Handy–Bessis bounds for the potential −1/r − 0.25r + 2r² (three dimensions, ℓ = 3)

A particle in three dimensions has H = p² + V(r), with V = −1/r − 0.25r + 2r² and ħ = 2m = 1. Its angular momentum is ℓ = 3. Bound the lowest level of this sector, E₀.

Bounds, including derived ones, are rounded outwards (lower ones down, upper ones up). Widths and widening factors come from the printed numbers, and keep two significant digits.

The reduced radial function u obeys −u″ + Uu = Eu, with U = 12r⁻² − r⁻¹ − 0.25r + 2r², and vanishes at the origin like r⁴. The lowest state has no node, so μₜ = ∫rᵗ Gu dr, with G = r⁴, are the moments of a positive measure. For a test function Gh, (H − E)Gh = GR with
  R = −h″ − 8r⁻¹h′ + (2r² − 0.25r − r⁻¹ − E)h.
At E = E₀, ∫GRu dr = 0. Taking h = rᵗ gives
  2μₜ₊₂ − 0.25μₜ₊₁ − Eμₜ − μₜ₋₁ − t(t + 7)μₜ₋₂ = 0
With μ₀ = 1, in terms of E, μ₁ and μ₋₁,
  μ₂ = 0.5E + 0.125μ₁ + 0.5μ₋₁
  μ₃ = (32 + 4E + μ₁ + 32Eμ₁ + 260μ₋₁)/64
  μ₄ = (4640 + 4E + 128E² + 257μ₁ + 64Eμ₁ + 260μ₋₁ + 128Eμ₋₁)/512
  μ₅ = (4640 + 2052E + 256E² + 61953μ₁ + 96Eμ₁ + 1024E²μ₁ + 1284μ₋₁ + 8448Eμ₋₁)/4096

Their Hankel matrix must be positive, also when weighted by r⁻¹. For instance,
  μ₂ − μ₁² = 0.5E + 0.125μ₁ + 0.5μ₋₁ − μ₁² ≥ 0
  μ₁μ₃ − μ₂² = (−4E² + 8μ₁ − Eμ₁ − 8Eμ₋₁ + 8Eμ₁² + 63μ₁μ₋₁ − 4μ₋₁²)/16 ≥ 0
Where that fails, some h has R > 0, which the integral above forbids at E₀. At E = 11,
  h = r⁴ − 13r³ + 64r² − 141.3r + 118.2
  h′ = 4r³ − 39r² + 128r − 141.3
  h″ = 12r² − 78r + 128
  R = 2r⁶ − 26.25r⁵ + 120.25r⁴ − 156.6r³ − 463.275r² + 1850.75r − 2310.9 + 1012.2r⁻¹
R is positive for r > 0, with minimum 0.21 at r ≈ 2.73. As h > 0 too, the local energy E + R/h exceeds E, and E₀ > 11 (Barta).
At E = 12.4,
  h = r⁶ − 16r⁵ + 101r⁴ − 308r³ + 421r² − 94r − 212.4
  h′ = 6r⁵ − 80r⁴ + 404r³ − 924r² + 842r − 94
  h″ = 30r⁴ − 320r³ + 1212r² − 1848r + 842
  R = 2r⁸ − 32.25r⁷ + 193.6r⁶ − 443.85r⁵ − 395.4r⁴ + 4384.95r³ − 9757.7r² + 10037.7r − 4850.24 + 964.4r⁻¹
R is positive for r > 0, with minimum 0.86 at r ≈ 2.05. Here h changes sign at r ≈ 2.78. Kept only where h < 0, so that hR < 0, the test function is a trial state of energy below E, so E₀ < 12.4.
The table has the best bounds found as more moments are used, each with an exactly checked h. Diagonalization guides the search for E. The interval's width is relative to the first excitation energy in this sector, E₁ − E₀ ≈ 5.62.

moments up to | matrix size | E₀ | width | seconds
r² | 2 | none | — | 0.009
r⁴ | 3 | ≥ 8.4 | — | 0.02
r⁶ | 4 | [11.22, 19.6] | 1.5 | 0.03
r⁸ | 5 | [11.31, 12.17] | 0.15 | 0.02
r¹⁰ | 6 | [11.56, 11.720] | 0.028 | 0.03
r¹² | 7 | [11.672, 11.711] | 0.0069 | 0.03
r¹⁴ | 8 | [11.6762, 11.6842] | 0.0014 | 0.04
r¹⁶ | 9 | [11.6793, 11.68035] | 1.9×10⁻⁴ | 0.05
r²⁰ | 11 | [11.680062, 11.680109] | 8.4×10⁻⁶ | 0.07
r²⁴ | 13 | [11.68008665, 11.6800880] | 2.4×10⁻⁷ | 0.1

With moments up to r¹⁰: leaving out the matrix weighted by r⁻¹ widens the interval to [7.7, 27.9], by a factor of 130. Any positive factor may multiply both the measure and the test function, which changes the recursion. With moments up to r¹⁰, and factors scaled to the diagonalized state's size:

factor | E₀ | width
exp(−r) | [11.666, 11.717] | 0.0091
exp(−3r) | [11.674, 11.691] | 0.0030
exp(−7r) | [11.660, 11.91] | 0.044
exp(−0.3r²) | [11.6795, 11.6834] | 6.9×10⁻⁴
exp(−0.7r²) | [11.6800850, 11.6800895] | 8.0×10⁻⁷
exp(−2r²) | ≤ 12.3 | —

With the factor exp(−0.7r²),
  R = −h″ + (2.8r − 8r⁻¹)h′ + (0.04r² − 0.25r + 12.6 − r⁻¹ − E)h
  0.04μₜ₊₂ − 0.25μₜ₊₁ + [1.4(2t + 9) − E]μₜ − μₜ₋₁ − t(t + 7)μₜ₋₂ = 0
At E = 11.62,
  h = r² − 5r + 37
  h′ = 2r − 5
  h″ = 2
  R = 0.04r⁴ − 0.45r³ + 9.31r² − 29.15r + 23.26 + 3r⁻¹
R is positive for r > 0, with minimum 0.42 at r ≈ 1.80. Also h > 0, so E₀ > 11.62.
At E = 11.71,
  h = r² + 100r − 2300
  h′ = 2r + 100
  h″ = 2
  R = 0.04r⁴ + 3.75r³ − 110.51r² + 943r − 2165 + 1500r⁻¹
R is positive for r > 0, with minimum 13 at r ≈ 1.54. Here h changes sign at r ≈ 19.3, so E₀ < 11.71.

moments up to | E₀ with this factor | width | seconds
r² | none | — | 0.01
r⁴ | [11.640, 11.702] | 0.011 | 0.02
r⁶ | [11.6789, 11.6813] | 4.3×10⁻⁴ | 0.02
r⁸ | [11.680044, 11.68014] | 1.7×10⁻⁵ | 0.03
r¹⁰ | [11.6800850, 11.6800895] | 8.0×10⁻⁷ | 0.03
r¹² | [11.68008676, 11.68008700] | 4.3×10⁻⁸ | 0.04

Perturbation theory about the Coulomb potential −24/r, whose lowest state is r⁴ exp(−3r), multiplies that state by 1 + h₁ + h₂ + …, with
  h₁ = (414r − 37r² − 16r³)/144
  h₂ = (7093330r² − 1442600r³ − 490635r⁴ + 60192r⁵ + 11520r⁶)/1866240
Its partial sums, of the terms as rounded, compare with the best bounds on E₀ as follows.

order | energy term | sum | (sum − nearer bound)/(E₁ − E₀)
0 and 1 | 12.875 | 12.875 | 0.21
2 | ≈ −2.291 | 10.584 | −0.20
3 | ≈ 1.984 | 12.568 | 0.16
4 | ≈ −1.527 | 11.041 | −0.11
5 | ≈ 1.782 | 12.823 | 0.20
6 | ≈ −8.354 | 4.469 | −1.3

Let E* be the lowest level for ℓ = 4. With test functions r⁵ exp(−0.7r²) h,
  R = −h″ + (2.8r − 10r⁻¹)h′ + (0.04r² − 0.25r + 15.4 − r⁻¹ − E)h
  0.04μₜ₊₂ − 0.25μₜ₊₁ + [1.4(2t + 11) − E]μₜ − μₜ₋₁ − t(t + 9)μₜ₋₂ = 0
  μ₂ = −385 + 25E + 6.25μ₁ + 25μ₋₁
  μ₃ = (−38100 + 2500E − 6655μ₁ + 400Eμ₁ + 6500μ₋₁)/16
  μ₄ = (12018700 − 1393500E + 40000E² − 374775μ₁ + 20000Eμ₁ − 677500μ₋₁ + 40000Eμ₋₁)/64
At E = 14.49,
  h = r² − 6r + 58
  h′ = 2r − 6
  h″ = 2
  R = 0.04r⁴ − 0.49r³ + 10.33r² − 37.76r + 36.78 + 2r⁻¹
R is positive for r > 0, with minimum 0.23 at r ≈ 2.09. Also h > 0, so E* > 14.49.
At E = 14.55,
  h = r² + 30r − 940
  h′ = 2r + 30
  h″ = 2
  R = 0.04r⁴ + 0.95r³ − 38.65r² + 343.5r − 851 + 640r⁻¹
R is positive for r > 0, with minimum 2.7 at r ≈ 1.70. Here h changes sign at r ≈ 19.1, so E* < 14.55.
Moments up to r¹² put E* in [14.52894677, 14.52894687], and E* − E₀ in [2.84885977, 2.84886011].